Ground-state bootstrap of a soft mode with two components

On the whole of ℝ², with ħ = 1, H = ½(p_x² + p_y²) + V and
  V = −(x² + y²) − 0.1(x² + y²)² − x²y² + 0.5(x² + y²)³ − 2x.
Bound the ground energy E₀ on both sides.

Bounds, including derived ones, are rounded outwards (lower ones down, upper ones up). Widths and growth factors come from the printed numbers, and keep two significant digits.

Expanded, V = 0.5x⁶ + 1.5x⁴y² + 1.5x²y⁴ + 0.5y⁶ − 0.1x⁴ − 1.2x²y² − 0.1y⁴ − x² − y² − 2x. The ground state is invariant under y → −y. The partial derivatives of V are
  V_x = 3x⁵ + 6x³y² + 3xy⁴ − 0.4x³ − 2.4xy² − 2x − 2
  V_y = 3x⁴y + 6x²y³ + 3y⁵ − 2.4x²y − 0.4y³ − 2y
Stationarity, ⟨[H, O]⟩ = 0, gives
  O = xp_x: ⟨p_x²⟩ = 3⟨x⁶⟩ + 6⟨x⁴y²⟩ + 3⟨x²y⁴⟩ − 0.4⟨x⁴⟩ − 2.4⟨x²y²⟩ − 2⟨x²⟩ − 2⟨x⟩
  O = yp_y: ⟨p_y²⟩ = 3⟨x⁴y²⟩ + 6⟨x²y⁴⟩ + 3⟨y⁶⟩ − 2.4⟨x²y²⟩ − 0.4⟨y⁴⟩ − 2⟨y²⟩
  O = p_x: 3⟨x⁵⟩ + 6⟨x³y²⟩ + 3⟨xy⁴⟩ − 0.4⟨x³⟩ − 2.4⟨xy²⟩ − 2⟨x⟩ − 2 = 0
So E₀ = ⟨ε⟩, with ε = 2x⁶ + 6x⁴y² + 6x²y⁴ + 2y⁶ − 0.3x⁴ − 3.6x²y² − 0.3y⁴ − 2x² − 2y² − 3x.

Every state has ⟨O†O⟩ ≥ 0, and the ground state also has ⟨O†[H, O]⟩ ≥ 0, as O cannot lower its energy. For O = ∂_x + W, with a polynomial W, these are ⟨P⟩ ≥ 0 and ⟨N⟩ ≥ 0, where
  P = xV_x + W² − W_x, N = ½V_xx − 2WV_x + 0.5|∇W|², and likewise in the other variables.

From below:
  O = ∂_x − 1.3 + 0.6x + 0.4x² − 0.1y² + 0.7x³ + 0.8xy²: P₁ = 3.49x⁶ + 7.12x⁴y² + 3.64x²y⁴ + 0.56x⁵ + 0.5x³y² − 0.16xy⁴ + 0.6x⁴ − 1.52x²y² + 0.01y⁴ − 1.34x³ − 2.2xy² − 4.78x² − 0.54y² − 4.36x + 1.09
  O = ∂_y + 0.5y + 0.5xy + 0.3x²y + 0.8y³: P₂ = 3.09x⁴y² + 6.48x²y⁴ + 3.64y⁶ + 0.3x³y² + 0.8xy⁴ − 1.85x²y² + 0.4y⁴ + 0.5xy² − 0.3x² − 4.15y² − 0.5x − 0.5
  ε − 0.5P₁ − 0.49P₂ − 0.02V_x = 0.255x⁶ + 0.9259x⁴y² + 1.0048x²y⁴ + 0.2164y⁶ − 0.34x⁵ − 0.517x³y² − 0.372xy⁴ − 0.6x⁴ − 1.9335x²y² − 0.501y⁴ + 0.678x³ + 0.903xy² + 0.537x² + 0.3035y² − 0.535x − 0.26
This equals −0.368 + Σ vᵀGv, where the positive pivots of G's Gaussian elimination show that it is a sum of squares:
  v = (xy², x³, y², x², x, 1), G = [0.6254, 0.35435, −0.186, −0.179, −0.6588, 0.2498; 0.35435, 0.255, −0.0795, −0.17, −0.3847, 0.153; −0.186, −0.0795, 0.0916, −0.00235, 0.2017, −0.0719; −0.179, −0.17, −0.00235, 0.1694, 0.186, −0.0856; −0.6588, −0.3847, 0.2017, 0.186, 0.7082, −0.2675; 0.2498, 0.153, −0.0719, −0.0856, −0.2675, 0.108], pivots ≈ 0.63, 0.054, 0.024, 0.0096, 0.0024, 0.0028
  v = (y³, x²y, y), G = [0.2164, 0.1897, −0.2963; 0.1897, 0.2172, −0.3056; −0.2963, −0.3056, 0.4473], pivots ≈ 0.22, 0.051, 2.9×10⁻⁴
Hence E₀ ≥ −0.368.

Give weight 1 to x and y and weight 3 to each momentum. Both conditions, for all O up to a total weight, and stationarity, for products of two such O, form a semidefinite program in the moments. Its least and greatest ⟨H⟩ bound E₀, and its duals are checked exactly. The width between the bounds is relative to the zero-point energy, E₀ − min V ≈ 2.43.

constraints | free moments | lower | upper | width | seconds
⟨V⟩ with position moments only | 15 | −2.6924 | none | — | 0.01
weight 3, without ⟨O†[H, O]⟩ ≥ 0 | 14 | −0.347 | none | — | 0.02
weight 3 (12 operators) | 19 | −0.347 | 0.87 | 0.50 | 0.04
weight 4 (21 operators) | 34 | −0.277 | −0.242 | 0.014 | 0.08
weight 5 (33 operators) | 52 | −0.26300 | −0.2597 | 0.0014 | 0.2
weight 6 (51 operators) | 70 | −0.262555 | −0.262462 | 3.8×10⁻⁵ | 0.7
weight 7 (75 operators) | 97 | −0.26252457 | −0.26252437 | 8.2×10⁻⁸ | 2

Trial states give E₀ ≤ −0.211 (Hartree product) and E₀ ≤ −0.26252450 (44 oscillator states a variable). The bootstrap's upper bound passes the first at weight 4.

With constraints left out at weight 5, each bound's distance from the opposite end of the best interval, [−0.26252457, −0.26252450], grows by the factor in brackets:

restriction | lower | upper
momenta appear in no product | −0.2721 (×20) | 0.51 (×270)
⟨O†O⟩ only without momenta | −0.92 (×1400) | −0.02 (×86)
⟨O†[H, O]⟩ ≥ 0 only to weight 4, stationarity kept | −0.2647 (×4.6) | −0.2569 (×2.0)
⟨O†O⟩ only to weight 4 | −0.2701 (×16) | −0.244 (×6.6)
no O of weight 5 acts on x | −0.273 (×22) | −0.244 (×6.6)

The same constraints bound other means. The further columns are uncertified.

mean of | certified at weight 5 | a loose optimum at weight 3, without ⟨O†[H, O]⟩ ≥ 0 | Hartree product state
x | [0.6729, 0.6758] | 0.67 | 0.67
x² | [0.6519, 0.6538] | 0.64 | 0.64
y² | [0.3012, 0.3029] | 0.29 | 0.28
x²y² | [0.1668, 0.1684] | 0.20 | 0.18
x⁴ | [0.7580, 0.7611] | 0.77 | 0.73
p_x² | [1.4721, 1.4793] | 1.39 | 1.48

The covariance of x² and y² is in [−0.0313, −0.0279], so they are anticorrelated. The variance of y is at least 0.301, so the dipole sum rule makes its polarizability at least 4 × 0.301² ≥ 0.362. The harmonic approximation min V + ½Σω, with min V ≈ −2.692 and ω ≈ 1.04, 4.32, gives −0.012, which is provably too high.